The saturation field of the spin-(1, ½, ½) Heisenberg AB₂ chain

Each cell n ∈ ℤ has spins aₙ, bₙ and cₙ of lengths 1, ½ and ½ (ħ = 1), and

H = H₀ − h Sᶻ_total, with H₀ = Σₙ [aₙ·bₙ + aₙ·cₙ + bₙ·aₙ₊₁ + cₙ·aₙ₊₁].

Bracket h_sat, the least h at which the polarized state is a ground state.

Upper bounds are rounded up, after adding a tiny safety margin.

The polarized state has ⟨H₀⟩ = 2 per cell. A magnon (one spin lowered by a step) of momentum k costs an eigenvalue of h + T, where the Hermitian matrix T has

T_aa = −2, T_bb = −2, T_cc = −2, T_ab = 0.5√2 (1 + e^(−ik)), T_ac = 0.5√2 (1 + e^(−ik)), T_bc = 0.

With u = cos k, det(h + T) = (h − 2)(h² − 4h − 2u + 2). This is h(h − 2)(h − 4) at k = 0 and (h − 2)³ at k = π. Over all k, the largest root in h occurs at k = 0. Below it a magnon lowers the energy, so h_sat ≥ h₁ = 4, where det(h + T) = −4(u − 1).

For each spin let ν = s − Sᶻ and β = S⁺/√(2s). Then, summing the quadratic form over sites, H = const + β†(h + T)β + V, with

V = Σₙ [ν(aₙ)ν(bₙ) + ν(aₙ)ν(cₙ) + ν(bₙ)ν(aₙ₊₁) + ν(cₙ)ν(aₙ₊₁) + (h − 2) ν(aₙ)(ν(aₙ) − 1)/2].

At h = 4, with |A|² = A†A, β†(h + T)β = Σₙ [(1/8) |a⁺ₙ + 4b⁺ₙ + a⁺ₙ₊₁|² + (1/8) |a⁺ₙ + 4c⁺ₙ + a⁺ₙ₊₁|² + (1/4) |a⁺ₙ − a⁺ₙ₊₁|²]. Every part is nonnegative at h₁, so h_sat = h₁ exactly.

For comparison, H is the sum of the translates of

K = a₁·b₁ + a₁·c₁ + b₁·a₂ + c₁·a₂ − h[(1/2) (aᶻ₁ + aᶻ₂) + bᶻ₁ + cᶻ₁],

whose polarized state lies below all its states with 1, 2, 3 and 4 magnons beyond h ≈ 4.00000, 3.333, 2.740 and 2.315 respectively (no larger number needs more than the highest of these), so h_sat ≤ 4.00001.

With coupling g on cₙ·aₙ₊₁, the cluster c₁…b₃ confirms each h₁ as h_sat to 0.00001:

g | h₁ | reached at
−1 | 3 | k = 0
0.25 | (39 + √241)/16 ≈ 3.4078 | k = 0
0.5 | (21 + √57)/8 ≈ 3.5687 | k = 0
1.5 | (27 + √89)/8 ≈ 4.5542 | k = 0
2 | (15 + √33)/4 ≈ 5.1861 | k = 0
3 | (9 + √17)/2 ≈ 6.5616 | k = 0